Raising a 2-RDM bound without knowing the answer: 8 electrons in 9 orbitals of Co(CH₂)₂⁻

Co(CH₂)₂⁻, bent to 120°. Its heavy atoms lie in the xz plane. We keep 8 electrons in 9 localized ROHF/def2-SVP orbitals of the quintet, and freeze the other 36. Filled in the mean field: 1 = dxz(Co), 2 = p(C2) − p(C5). Half filled: 3 = dyz(Co), 4 = dxy(Co), 5 = d(Co), 6 = p(C2) + p(C5). Empty: 7 = outer hybrid(Co), 8 = outer sp(Co), 9 = outer dyz(Co). Outer orbitals lie beyond the valence shells.

H = Σ h_pq E_pq + ½ Σ (pq|rs)(E_pq E_rs − δ_qr E_ps), where E_pq = a_p†a_q + b_p†b_q, and a and b annihilate up and down electrons. Our bounds are for this finite model, defined by these rounded integrals, with h_pq = h_qp, (pq|rs) = (qp|rs) = (rs|pq) and all others zero. Repulsion integrals under 12 were replaced by their mean field. All energies are in millihartree.
h11 = −4661, h22 = −2271, h33 = −4801, h44 = −4784, h55 = −4581, h66 = −2121, h77 = −2323, h88 = −1707, h99 = −2193, h16 = 673, h17 = 803, h25 = −687, h28 = −337, h39 = 785, h58 = 161, h67 = −450
(11|11) = 859, (11|22) = 329, (11|33) = 848, (11|44) = 847, (11|55) = 824, (11|66) = 327, (11|77) = 552, (11|88) = 320, (11|99) = 540, (22|22) = 325, (22|33) = 324, (22|44) = 322, (22|55) = 321, (22|66) = 331, (22|77) = 285, (22|88) = 245, (22|99) = 276, (33|33) = 985, (33|44) = 907, (33|55) = 851, (33|66) = 317, (33|77) = 544, (33|88) = 326, (33|99) = 599, (44|44) = 982, (44|55) = 847, (44|66) = 318, (44|77) = 547, (44|88) = 317, (44|99) = 566, (55|55) = 861, (55|66) = 314, (55|77) = 536, (55|88) = 320, (55|99) = 543, (66|66) = 353, (66|77) = 279, (66|88) = 237, (66|99) = 263, (77|77) = 453, (77|88) = 290, (77|99) = 428, (88|88) = 241, (88|99) = 298, (99|99) = 488
(12|12) = 14, (13|13) = 35, (14|14) = 34, (15|15) = 18, (16|16) = 52, (17|17) = 107, (25|25) = 33, (26|26) = 123, (27|27) = 12, (28|28) = 22, (34|34) = 38, (35|35) = 34, (39|39) = 112, (45|45) = 35, (47|47) = 12, (58|58) = 15, (59|59) = 15, (67|67) = 21, (68|68) = 15, (78|78) = 29, (79|79) = 19, (89|89) = 29
(11|16) = −159, (11|17) = −193, (11|25) = 128, (11|28) = 60, (11|39) = −179, (11|58) = −35, (11|67) = 98, (22|17) = −16, (22|25) = 15, (22|28) = 20, (22|39) = −18, (22|67) = 16, (33|16) = −160, (33|17) = −197, (33|25) = 137, (33|28) = 64, (33|39) = −225, (33|58) = −37, (33|67) = 97, (44|16) = −159, (44|17) = −196, (44|25) = 134, (44|28) = 58, (44|39) = −202, (44|58) = −36, (44|67) = 97, (55|16) = −153, (55|17) = −186, (55|25) = 137, (55|28) = 59, (55|39) = −181, (55|58) = −40, (55|67) = 92, (66|17) = −23, (66|39) = −24, (66|67) = 13, (77|16) = −77, (77|17) = −62, (77|25) = 60, (77|28) = 44, (77|39) = −71, (77|58) = −32, (77|67) = 49, (88|16) = −21, (88|25) = 22, (88|28) = 27, (88|58) = −12, (88|67) = 17, (99|16) = −78, (99|17) = −67, (99|25) = 66, (99|28) = 51, (99|39) = −68, (99|58) = −34, (99|67) = 49
(12|26) = 35, (12|78) = 13, (13|37) = −12, (13|45) = −16, (13|79) = 15, (14|35) = 15, (14|47) = −12, (16|17) = 58, (16|25) = −35, (16|28) = −12, (16|39) = 52, (16|58) = 13, (16|67) = −24, (17|25) = −43, (17|39) = 89, (17|67) = −32, (25|28) = 15, (25|39) = −40, (25|67) = 21, (26|56) = −27, (26|68) = −32, (26|78) = 27, (28|67) = 13, (29|89) = 13, (34|49) = −12, (39|67) = −30

We want a good lower bound on the energy E of the lowest quintet, and will compare with a trial state only at the end. The variational 2-RDM (two-electron reduced density matrix) lower bound, or bootstrap, is a semidefinite program. Its unknowns are the one- and two-body moments (expectation values), and it minimizes ⟨H⟩ under conditions that the true state meets. The moments that it finds, the minimizer, need not be those of any state. They can be taken real, and averaged over spin rotations and the changes of orbitals' signs that leave H unchanged. For an open shell, averaging over rotations makes the program smaller but the bound weaker. We start with the sum rules ⟨N⟩ = 8, ⟨E_pq N⟩ = 8⟨E_pq⟩ and ⟨S²⟩ = 6, and with ⟨O†O⟩ ≥ 0 for every O that removes two electrons (the P condition), adds two (Q) or moves one (G). At each step we try further conditions, going on to larger ones, up to a limit, if none gains much. We shortlist them by their results, and from that list keep the cheapest that gains at least two thirds as much as the best.

For orbital 1, say, α1 = a1†a1, β1 = b1†b1, α1′ = 1 − α1, n1 = E11, m1 = 2 − n1, q1 = n1 − 1, S1 is its spin, and z1, s1 and d1 project on zero, single and double occupation. Numbers are computed in floating point unless they are called proved. Proved bounds are rounded outwards. Unproved energies and gains can be off by 1 in their last digit, as we round them so that they add up. Working uses the printed numbers, an expectation value given without working uses the unrounded moments, and a 0 may be a small number rounded.

Step 1. P, Q and G give −16296.681. We show a few of the moments, rounded, in units of 10⁻⁴.
moment | meaning | minimizer
m2 | holes in orbital 2 | 1875
q5 | excess electrons in d(Co) | 1402
m1 | holes in dxz(Co) | 1358
m2q5 | holes in orbital 2 times excess electrons in d(Co) | 1471
m1m2 | holes in dxz(Co) times holes in orbital 2 | 1199
m1q6 | holes in dxz(Co) times excess electrons in orbital 6 | 842
S4·S6 | spin correlation of dxy(Co) and orbital 6 | 2345
S3·S6 | spin correlation of dyz(Co) and orbital 6 | 2261
S3·S4 | spin correlation of dyz(Co) and dxy(Co) | 2243
E52 | an electron from orbital 2 to d(Co) | 2720
E61E52 | electrons from dxz(Co) to orbital 6 and from orbital 2 to d(Co) | 2403
E51E62 | electrons from dxz(Co) to d(Co) and from orbital 2 to orbital 6 | −2284

Erdahl's T1 condition is ⟨O†O + OO†⟩ ≥ 0 for any sum O of products of three annihilators. The three-body terms cancel. T2 is like T1, but for products of a creator followed by two annihilators. The negative eigenvalues of the whole T1 matrix, over spin orbitals, add up to −3617 in those units, with most weight on products of the orbitals 344 (3%), 147 (3%), 238 (3%) and 368 (3%). Those of T2 add up to −13911, led by 4†26 (2%), 4†16 (2%), 6†34 (2%) and 3†26 (1%).

To find the numbered tests, we scan thousands of simple inequalities at the minimizer, and pick a few that it breaks, favouring short ones with a large estimated gain.

(1) X = m1 − q6 − n7, or 3 less the electrons in dxz(Co), orbital 6 and outer hybrid(Co), takes integer values, so X² ≥ X.
⟨X⟩ = ⟨m1 − q6 − n7⟩ = 1358 − 478 − 234 = 646
⟨X²⟩ = ⟨1 + m1 + n7 + 2 z1 − s6 + 2 d7 − 2 m1q6 − 2 m1n7 + 2 q6n7⟩ = 10000 + 1358 + 234 + 2(71) − 9256 + 2(53) − 2(842) − 2(353) + 2(−34) = 126
⟨½X(X − 1)⟩ = ½(126) − ½(646) = −260, which is impossible.

(2) While dxy(Co) holds one electron, the other orbitals have spin 3/2 or 5/2, to make 2 in all. Then S4·S = ½(S² + S4² − (S − S4)²) is 3/2 or −1. So S4·S ≤ (3/2) s4.
⟨S4·S⟩ = ⟨¾ s4 + S1·S4 + S2·S4 + S3·S4 + S4·S5 + S4·S6 + S4·S7 + S4·S8 + S4·S9⟩ = ¾(9732) + 275 + 440 + 2243 + 2128 + 2345 + (−4) + 38 + (−31) = 14733
⟨(3/2) s4 − S4·S⟩ = (3/2)(9732) − 14733 = −135, which is impossible.

(3) W = 2 S3·S9 + S4·S9 vanishes unless outer dyz(Co) has an unpaired electron. If only orbital 3 has one too, W ≥ −3/2, and if only 4 has, W ≥ −¾. If both have, W is ¾ in the quartet and −¾ ± ½√3 in the doublets. So, rounding down, W ≥ −(13/8) s9.
⟨(13/8) s9 + 2 S3·S9 + S4·S9⟩ = (13/8)(36) + 2(−59) + (−31) = −90.5, which is impossible.

Braces limit O to some orbitals. Three sets in braces give the orbitals for each of O's three factors. Doublet or quartet limits O to that spin. We can ask that a few orbitals have a positive reduced density matrix, with only the electron numbers and spins that the other orbitals can complete. Its higher moments are new unknowns, shared with any other condition on those orbitals.
A condition's cost is its number of Lagrange multipliers: one for an equation or inequality, and r(r + 1)/2 for each spin block with r rows, which makes 10044 for P, Q and G. Its least eigenvalue is that of its matrix at the current minimizer, in the moments' units, with a row for each distinct product of operators. Its gain is the rise in the bound when we add it and solve again. A density matrix has a row for each allowed state. Higher moments are chosen to make the least eigenvalue as large as possible, even where kept conditions share them.
To search for good orbitals for a type of condition, we estimate the gains of many choices, solve with up to three of the most promising, and list the best. Other candidates may just take the orbitals of a numbered test. In all we solve with 17 conditions, and list 12.
condition | cost | least eigenvalue | gain
(2) alone | 1 | – | 0.330
(3) alone | 1 | – | 0.225
(1) alone | 1 | – | 0.771
(2) for every choice of orbitals | 9 | – | 0.474
T2 on {3,9} | 39 | −24 | 0.266
(1) for every choice of orbitals | 84 | – | 1.078
T1 on {1,4,6,7} | 220 | −80 | 1.171
quartet T2 on {3,7,9}†{1,6,7,9}{3,6,7,9} | 465 | −25 | 0.730
(3) for every choice of orbitals | 504 | – | 0.225
density matrices of all pairs | 540 | −24 | 1.269
T1 on {1,6,7}{1,6,7}{2,4,5,8} | 744 | −76 | 2.487
doublet T1 on {1,7}{1,2,6,7}{1,5,6,8} | 780 | −85 | 2.320
We keep T1 on {1,6,7}{1,6,7}{2,4,5,8}, and the bound rises to −16294.194.

Step 2. From here on we mostly pick moments that have changed a lot, or that a test below depends on.
moment | meaning | last minimizer | minimizer
n9 | electrons in outer dyz(Co) | 106 | 102
q3 | excess electrons in dyz(Co) | 563 | 429
s3 | dyz(Co) singly occupied | 9421 | 9556
z1 | dxz(Co) empty | 71 | 51
E52 | an electron from orbital 2 to d(Co) | 2720 | 2732

The negative eigenvalues of T1 add up to −2161, led by 344 (5%), 238 (4%), 368 (4%) and 248 (4%). Those of T2 add up to −10277, led by 4†26 (2%), 4†16 (2%), 8†68 (2%) and 6†34 (1%).

(4) The spin of dyz(Co) can couple to outer dyz(Co) only while that holds one electron, and S3·S9 is −¾ in a singlet and ¼ in a triplet. So S3·S9 ≥ −¾ s9.
⟨¾ s9 + S3·S9⟩ = ¾(39) + (−55) = −25.75, which is impossible.

(5) X = α6 + β6 + α7 − α1′ − β1′ takes integer values, so X(X − 1) ≥ 0.
⟨½X(X − 1)⟩ = ⟨α1′ + β1′ + α1′β1′ − α1′α6 − β1′α6 − α1′β6 − β1′β6 − α1′α7 − β1′α7 + α6β6 + α6α7 + β6α7⟩ = 639 + 639 + 51 − 511 − 544 − 544 − 511 − 99 − 55 + 657 + 43 + 60 = −175, which is impossible.

We solve with 22 conditions, and list 12. From a long list like this one we also drop some at random, but never the best of all.
condition | cost | least eigenvalue | gain
(4) alone | 1 | – | 0.110
density matrix of {3,9} | 15 | −6.3 | 0.358
density matrix of {1,6,7} | 104 | −6.1 | 1.239
doublet T1 on {4}{1,3,9}{2,4,5,8} | 231 | −44 | 0.772
(5) for every choice of orbitals | 252 | – | 0.815
doublet T1 on {1,7}{1,2,6,7}{1,5,6,8} | 780 | −44 | 0.342
density matrix of {1,3,4,5} | 878 | −3.7 | 2.448
quartet T2 on {3,9}†{1,3,6,7,8,9}{2,3,6,7,8,9} | 903 | −21 | 0.529
T1 on {3,4}{1,3,9}{2,3,4,5,8} | 1099 | −83 | 1.136
quartet T2 on {8,9}†{1,3,5,6,7,8,9}{2,3,5,6,7,8,9} | 1596 | −20 | 0.242
T1 on {2,4,5}{1,2,3,9}{2,4,5,8} | 1827 | −45 | 1.121
T1 on {2,3,4,5,8,9} | 2695 | −51 | 1.340
The last addition has cut the gain of doublet T1 on {1,7}{1,2,6,7}{1,5,6,8} from 2.320 to 0.342. We keep the density matrix of {1,3,4,5}, and the bound rises to −16291.746.

Step 3.
moment | meaning | last minimizer | minimizer
m2 | holes in orbital 2 | 1917 | 1643
q3 | excess electrons in dyz(Co) | 429 | 224
s3 | dyz(Co) singly occupied | 9556 | 9762
z2 | orbital 2 empty | 74 | 84
E52 | an electron from orbital 2 to d(Co) | 2732 | 2721

The negative eigenvalues of T1 add up to −1644, led by 238 (5%), 368 (5%), 249 (5%) and 449 (5%). Those of T2 add up to −7280, led by 8†68 (2%), 8†28 (2%), 9†19 (2%) and 9†39 (2%).

(6) The spin of dxy(Co) can couple to orbital 2 only while that holds one electron. So S2·S4 ≤ ¼ s2.
⟨¼ s2 − S2·S4⟩ = ¼(1475) − 404 ≈ −35, which is impossible.

T2′ extends T2 by letting each of its two squares add its own single annihilators, on any of the same orbitals, to O.
We solve with 15 conditions, and list 10.
condition | cost | least eigenvalue | gain
(6) alone | 1 | – | 0.176
(6) for every choice of orbitals | 72 | – | 0.235
T2 on {3,8,9} | 423 | −16 | 0.113
T1 on {4,6}{2,3,9}{2,5,8} | 731 | −45 | 0.771
T1 on {2,3,4,8,9} | 875 | −39 | 0.837
T1 on {3,4,5}{2,3,4,9}{2,3,5,8} | 1675 | −45 | 1.118
T1 on {2,3,4,5,8,9} | 2695 | −45 | 1.346
T2′ on {2,4,6,8} | 2928 | −79 | 0.359
T1 on {2,3,4,5,6,8,9} | 6958 | −45 | 1.649
T2′ on {2,5,6,7,8,9}†{3,9}{1,2,3,8,9} | 7231 | −49 | 1.566
We keep T1 on {3,4,5}{2,3,4,9}{2,3,5,8}, and the bound rises to −16290.628.

Step 4.
moment | meaning | last minimizer | minimizer
q4n9 | excess electrons in dxy(Co) times electrons in outer dyz(Co) | −74 | −15
S3·S6 | spin correlation of dyz(Co) and orbital 6 | 2324 | 2337
S4·S9 | spin correlation of dxy(Co) and outer dyz(Co) | −9 | 11
E71E39 | electrons from dxz(Co) to outer hybrid(Co) and from outer dyz(Co) to dyz(Co) | 172 | 155
E93E16 | electrons from dyz(Co) to outer dyz(Co) and from orbital 6 to dxz(Co) | 233 | 209

The negative eigenvalues of T1 add up to −1058, led by 368 (6%), 468 (5%), 117 (5%) and 137 (4%). Those of T2 add up to −6200, led by 1†26 (2%), 6†13 (2%), 8†68 (2%) and 7†17 (1%).

(7) Let T = S3 + S9, the spin of dyz(Co) and outer dyz(Co), and R = S − T. They must couple to spin 2, so T·S = ½(S² + T² − R²) is 0 if T² = 0, and otherwise has these ranges: T² = ¾, −1 to 3/2; T² = 2, −2 to 3. So 2 T² − T·S ≥ 0.
⟨T²⟩ = ⟨¾ s3 + ¾ s9 + 2 S3·S9⟩ = ¾(9769) + ¾(56) + 2(−50) ≈ 7269
⟨T·R⟩ = ⟨S1·S3 + S2·S3 + S3·S4 + S3·S5 + S3·S6 + S3·S7 + S3·S8 + S1·S9 + S2·S9 + S4·S9 + S5·S9 + S6·S9 + S7·S9 + S8·S9⟩ = 166 + 320 + 2434 + 2092 + 2337 + (−9) + 26 + 3 + 15 + 11 + 4 + 1 + 1 + 8 = 7409
With T·S = T² + T·R, ⟨2 T² − T·S⟩ = ⟨T² − T·R⟩ = 7269 − 7409 = −140, which is impossible.

We solve with 7 conditions, and list 6.
condition | cost | least eigenvalue | gain
(7) alone | 1 | – | 0.745
doublet T1 on {1,6,7} | 36 | −34 | 0.210
(7) for every choice of orbitals | 36 | – | 0.753
T1 on {1,2,4,5,6,7,8} | 6958 | −43 | 1.025
T1 on {2,3,4,5,6,8,9} | 6958 | −24 | 0.531
T2 on {1,2,5,6,7} | 9150 | −44 | 0.455
We keep (7) alone, and the bound rises to −16289.883.

Step 5. The unit is now 10⁻⁵.
moment | meaning | last minimizer | minimizer
s4 | dxy(Co) singly occupied | 99419 | 99423
q4n9 | excess electrons in dxy(Co) times electrons in outer dyz(Co) | −150 | −312
S3·S7 | spin correlation of dyz(Co) and outer hybrid(Co) | −94 | −387
S4·S9 | spin correlation of dxy(Co) and outer dyz(Co) | 114 | −68
E71 | an electron from dxz(Co) to outer hybrid(Co) | 5487 | 5477

The negative eigenvalues of T1 add up to −9882, led by 468 (5%), 117 (5%), 557 (5%) and 257 (4%). Those of T2 add up to −50517, led by 1†26 (2%), 7†17 (2%), 6†17 (2%) and 1†66 (1%).

(8) X = α4 + β4 + α9 − 1 takes integer values, so X(X − 1) ≥ 0.
⟨½X(X − 1)⟩ = ⟨1 − α4 − β4 − α9 + α4β4 + α4α9 + β4α9⟩ = 100000 − 50265 − 50265 − 429 + 553 + 114 + 159 = −133, which is impossible.

We solve with 7 conditions, and list 6.
condition | cost | least eigenvalue | gain
(8) alone | 1 | – | 0.049
(8) for every choice of orbitals | 72 | – | 0.068
T1 on {1,2,6,7}{1,2,5,6,7}{1,2,5,6,8} | 2290 | −421 | 0.662
T1 on {1,2,4,5,6,7,8} | 6958 | −425 | 1.138
T1 on {1,2,3,5,6,7,8} | 6958 | −423 | 0.968
T2 on {1,2,5,6,7} | 9150 | −441 | 0.549
We keep T1 on {1,2,4,5,6,7,8}, and the bound rises to −16288.745.

Step 6.
moment | meaning | last minimizer | minimizer
s3 | dyz(Co) singly occupied | 97815 | 98146
q3n9 | excess electrons in dyz(Co) times electrons in outer dyz(Co) | −251 | −279
S1·S6 | spin correlation of dxz(Co) and orbital 6 | 361 | 142
S2·S5 | spin correlation of orbital 2 and d(Co) | 399 | 225
E61 | an electron from dxz(Co) to orbital 6 | 15405 | 15460

The negative eigenvalues of T1 add up to −4031, led by 137 (9%), 449 (6%), 139 (5%) and 339 (5%). Those of T2 add up to −42587, led by 6†13 (3%), 1†26 (2%), 6†23 (2%) and 7†17 (2%).

(9) X = q3 + n9, the electrons in dyz(Co) and outer dyz(Co) less 1, takes integer values, so X² ≥ X.
⟨X⟩ = ⟨q3 + n9⟩ = 1566 + 837 = 2403
⟨X²⟩ = ⟨1 + n9 − s3 + 2 d9 + 2 q3n9⟩ = 100000 + 837 − 98146 + 2(82) + 2(−279) = 2297
⟨½X(X − 1)⟩ = ½(2297) − ½(2403) = −53, which is impossible.

We solve with 11 conditions, and list 10.
condition | cost | least eigenvalue | gain
(9) alone | 1 | – | 0.017
(9) for every choice of orbitals | 36 | – | 0.029
T1 on {1,2,3,5,6,7,8} | 6958 | −160 | 0.079
T2 on {1,2,5,6,8} | 9150 | −281 | 0.464
T1 on {1,2,3,4,5,7,8,9} | 15792 | −189 | 0.350
T1 on {3,7,9}{1,2,3,4,5,6,7,8}{1,2,3,4,5,6,8,9} | 16615 | −242 | 0.496
T2 on {1,2,5,6,7,8} | 27531 | −461 | 1.409
T2′ on {1,2,5,6,7,8} | 30201 | −598 | 2.044
all of T1 | 32490 | −266 | 0.584
T2′ on {1,2,3,5,6,7,9}†{1,7,8,9}{1,3,5,6,7} | 43186 | −496 | 2.416
We keep T2′ on {1,2,5,6,7,8}, and the bound rises to −16286.701.

Step 7. The unit is now 10⁻⁴.
moment | meaning | last minimizer | minimizer
q3 | excess electrons in dyz(Co) | 157 | 108
s3 | dyz(Co) singly occupied | 9815 | 9861
m1m2 | holes in dxz(Co) times holes in orbital 2 | 913 | 749
m1q3 | holes in dxz(Co) times excess electrons in dyz(Co) | 241 | 148
E76 | an electron from orbital 6 to outer hybrid(Co) | 35 | 48

The negative eigenvalues of T1 add up to −549, led by 137 (6%), 368 (5%), 269 (5%) and 449 (5%). Those of T2 add up to −2088, led by 6†13 (2%), 9†19 (2%), 9†39 (2%) and 7†17 (2%).

condition | cost | least eigenvalue | gain
all of T1 | 32490 | −28 | 0.720
T2′ on {1,2,3,5,6,7,9}†{1,7,8,9}{1,3,5,6,7} | 43186 | −29 | 1.575
quartet T2 | 52650 | −9.5 | 0.503
We keep T2′ on {1,2,3,5,6,7,9}†{1,7,8,9}{1,3,5,6,7}, and the bound rises to −16285.126.

We stop here, at our limit of seven steps.

How much is still missing? The bound has risen by 11.555, while the sum of T2's negative eigenvalues, in units of 10⁻³, has gone from −1391 to −107. But that sum can't see what T2 itself misses, so a small one doesn't mean a small gap. To know, we need an upper bound.
A configuration lists the number of electrons in each orbital. The upper bound comes from a trial state, here the lowest quintet eigenvector, at −16278.777. Its main configurations, with their weights rounded down, are 221111000 84.8%, 211121000 6.6%, 111122000 4.9%, 121112000 0.81%, 111121100 0.61%, 211111010 0.61%. So the gap was 17.904 and is now 6.349, with 65% of it closed.

These seven additions cost 83643. Leaving out each addition in turn would lose 0.000, 2.124, 0.693, 0.594, 0.355, 1.203 and 1.575. So T1 on {1,6,7}{1,6,7}{2,4,5,8} could now be dropped. For comparison, P, Q and G would leave 11.079 with all of T1 at a cost of 32490, or 3.016 with all of T2′ at a cost of 332028.

For the member of the multiplet with Sz = S, which S₊ annihilates, instead of the average over rotations, P, Q and G alone would cost 29151 and leave an energy gap of 2.471.

For the conditions that we kept, the Lagrange multipliers write H as a constant plus terms with nonnegative expectation values (a sum-of-squares certificate, too long to print). Rounding them and the trial state, checking in exact arithmetic and rounding the result outwards proves −16285.127 ≤ E ≤ −16278.776.
Evaluating the certificate in the trial state shows where the remaining gap is, rounded so as to add up: 0.277 in P, 0.120 in Q, 1.753 in G, 0.729 in the density matrix of {1,3,4,5}, 0.636 in T1 on {3,4,5}{2,3,4,9}{2,3,5,8}, 0.037 in (7), 0.711 in T1 on {1,2,4,5,6,7,8}, 0.861 in T2′ on {1,2,5,6,7,8} and 1.225 in T2′ on {1,2,3,5,6,7,9}†{1,7,8,9}{1,3,5,6,7}. The other condition has under 0.001.